Bounds from concavity in the attractive Hubbard model on a chain with four-rings and four sites per cell at n = 3/4

Spin-½ electrons move on an infinite one-dimensional lattice with sites A, B, C and D in each cell. Each cell's bonds, with the far end's cell offset in brackets, are of two types:
  α: A–C, B–C, A–C(1), B–C(1)
  β: A–D, B–D
Coordination numbers are 3 for A and B, 4 for C, and 2 for D.

  H = −Σ_bonds t T_ij + Σ_sites U d_i,

with T_ij = Σ_σ (c†_iσ c_jσ + h.c.), n_i = n_i↑ + n_i↓ and d_i = n_i↑ n_i↓. Here t = 1 and U = −4. There are n = 3/4 electrons per site, or 3 per cell, and e is the ground-state energy per site. What do energy bounds at other values of U prove about w = ⟨∂H/∂U⟩ per site, in any ground state at U = −4?

Bounds on e and w are rounded outwards (lower ones down, upper ones up). Gaps come from the printed numbers.

Here w = 0.5⟨d_i on A and B⟩ + 0.25⟨d_i on C⟩ + 0.25⟨d_i on D⟩, averaged over equivalent terms. The ground state at U = −4 is a trial state at any other U, so e(U) ≤ e(−4) + (U + 4)w. A lower bound at a larger U therefore limits w from below, and one at a smaller U from above.

Lower bounds come from Anderson's argument. In a symmetry-averaged state equivalent terms have equal means, so one cell of H − μ Σ n_i has the same mean as any cluster operator h with the same total coefficient for each type of term. That mean is at least the lowest level of h over all particle numbers. The equivalent sites are A ~ B. The coefficients are optimized on the sites A0 B0 C0 D0, and then on A0 B0 C0 D0 A1 B1 C1 D1, there with T_ij and S_i·S_j allowed on further pairs (S_i the spin at i), in 12 s a point. Sites are named by position, so B1 is site B of cell 1. Upper bounds are from matrix-product states of bond dimension up to 56. The gap between the two is given relative to the energy that the upper bound gains over uncorrelated sites, filled at random so as to minimize just the on-site terms.

At U = −4, with sites numbered from 1 as listed, the coefficients on four sites, at μ = −2.082, round to
  h = −4(T_13 + T_23)/2 − 2(T_14 + T_24)/2 − 8(d_1 + d_2)/2 − 4 d_3 − 4 d_4 + 4.164(n_1 + n_2)/2 + 2.082 n_3 + 2.082 n_4.
With 0, 1, 2, … electrons the lowest levels are about 0.00, −1.08, −3.840, −2.74, −3.841, −2.58, −3.51, −0.59, 0.66. The proved minimum gives e ≥ [−3.8406 − 2.082 × 3]/4 ≥ −2.522.

At U = −8, the coefficients on four sites, at μ = −4.135, round to
  h = −4(T_13 + T_23)/2 − 2(T_14 + T_24)/2 − 16(d_1 + d_2)/2 − 8 d_3 − 8 d_4 + 8.27(n_1 + n_2)/2 + 4.135 n_3 + 4.135 n_4.
The levels are about 0.00, 0.97, −2.386, 0.10, −2.386, 0.37, −1.85, 1.78, 1.08. The proved minimum gives e ≥ [−2.3863 − 4.135 × 3]/4 ≥ −3.698.

The table's other lower bounds, including all those on 8 sites, come from separate certificates that are not shown. Unless stated otherwise, what follows uses the better lower bound in each row.
U | lower bound, 4 sites | lower bound, 8 sites | upper bound | uncorrelated sites | gap
−16 | −6.403 | −6.219 | – | – | –
−12 | −5.014 | −4.788 | – | – | –
−8 | −3.698 | −3.415 | −3.387 | −3.000 | 7.2%
−6 | −3.087 | −2.772 | – | – | –
−4 | −2.522 | −2.180 | −2.136 | −1.500 | 6.9%
−3 | −2.261 | −1.910 | – | – | –
−2 | −2.017 | −1.659 | −1.612 | −0.750 | 5.5%
−1 | −1.790 | −1.430 | – | – | –
0 | −1.582 | −1.225 | – | – | –

The chords from U = −4 are:
  to −16: w ≤ (−2.136 + 6.219)/12 ≤ 0.341
  to −12: w ≤ (−2.136 + 4.788)/8 ≤ 0.332
  to −8: w ≤ (−2.136 + 3.415)/4 ≤ 0.320
  to −6: w ≤ (−2.136 + 2.772)/2 ≤ 0.318
  to −3: w ≥ (−1.910 + 2.136) ≥ 0.226
  to −2: w ≥ (−1.659 + 2.136)/2 ≥ 0.238
  to −1: w ≥ (−1.430 + 2.136)/3 ≥ 0.235
  to 0: w ≥ (−1.225 + 2.136)/4 ≥ 0.227
So 0.238 ≤ w ≤ 0.318, from U = −2 and −6. The trial state has 0.283 (uncertified). With four sites the range is 0.138 to 0.356. The short chord to −3 is not the best, and over so small a step the gap 0.044 amounts to 0.044 in w.

At U = −8 the best chords go to −6 and −12: w ≥ (−2.772 + 3.387)/2 ≥ 0.307 and w ≤ (−3.387 + 4.788)/4 ≤ 0.351, against 0.335 in the trial state.
At U = −2 the best chords go to 0 and −4: w ≥ (−1.225 + 1.612)/2 ≥ 0.193 and w ≤ (−1.612 + 2.180)/2 ≤ 0.284, against 0.239 in the trial state.
Thus w falls by at least 0.023 from U = −8 to −2. Concavity also fills in the table: e(−3.5) is at least the average of −2.180 and −1.910, so at least −2.045, and at most −2.136 + 0.5 × (0.318) ≤ −1.977.